Proving the ground-state spin of a seven-site cluster with 15 bonds as a hopping varies

The seven sites have one orbital each, and the 15 bonds are 1–2–3–4–5–6, 1–3, 1–4, 1–5, 1–6, 1–7, 2–7, 3–5, 3–7, 4–7 and 5–7. The Hamiltonian is H = −t Σ hᵢⱼ + U Σ nᵢ↑nᵢ↓, where hᵢⱼ = Σσ (c†ᵢσ cⱼσ + h.c.) hops along a bond. Here t = −1 and U = 12, so energies are in units of |t|.

Let H(λ) be this Hamiltonian with the hopping on 4–5 multiplied by λ. E(S) is the finite model's lowest energy with four electrons and total spin S. Which spin is lowest at each point of 0.4 ≤ λ ≤ 1?

Lower bounds are rounded down, intervals where the spin is proved are rounded inwards, and those that contain a crossing outwards. Percentages come from the printed intervals.

Values on a grid prove nothing in between, but each E is a minimum of functions linear in λ, and so is concave. It therefore lies above the chord through any two lower bounds, between their points, and below the straight line ⟨H(λ)⟩ of any one trial state, whose slope is that state's hopping energy on the scaled bonds per unit λ. The lower bounds below come from verified Cholesky factorizations (the numbers of multiplets are 210 for S = 1 and 35 for S = 2; 0.2 s in all), and the lines from the lowest state at each point, rounded upwards.

λ | E(1) ≥ | line above E(1) | E(2) ≥ | line above E(2) | other spins ≥
0.4 | −5.4310 | −5.5734 + 0.3561λ | −5.2786 | −5.1581 − 0.3008λ | −5.3626
0.65 | −5.3740 | −5.4225 + 0.0749λ | −5.3715 | −5.0891 − 0.4343λ | −5.3251
0.7 | −5.3721 | −5.372 | −5.3938 | −5.0745 − 0.4559λ | −5.3334
1 | −5.4396 | −5.022 − 0.4175λ | −5.5474 | −4.985 − 0.5622λ | −5.4139

The lines above E(2) from λ = 0.7 and 1 meet at λ ≈ 0.84196, at a height of −5.4583. The nearest rival chord, under E(1), is at −5.4040 there and clears both ends too, so S = 2 on that whole interval. Between λ = 0.65 and 0.7, the chord under E(2) minus the line −5.4225 + 0.0749λ above E(1) goes from 0.002315 to −0.02373, which gives S = 1 from 0.65 up to 0.6544. Between λ = 0.7 and 0.65, the chord under E(1) minus the line −5.0745 − 0.4559λ above E(2) goes from 0.02153 to −0.003165, which gives S = 2 from 0.7 down to 0.657. The points were chosen one at a time, each near the middle of a long stretch that was still open. Using every interval's chords and the lines from its two ends, they decide this much:

point added | proved | share of the range left open
0.4 and 1 | S = 1 on (0.4, 0.554); S = 2 on (0.804, 1) | 42%
0.7 | S = 1 on (0.4, 0.643); S = 2 on (0.667, 1) | 4.0%
0.65 | S = 1 on (0.4, 0.6544); S = 2 on (0.6556, 1) | 0.20%

The triplet and the quintet cross somewhere in 0.6544 ≤ λ ≤ 0.6556. At λ = 0.65 their lines' slopes are 0.0749 and −0.4343, so raising λ favours the quintet.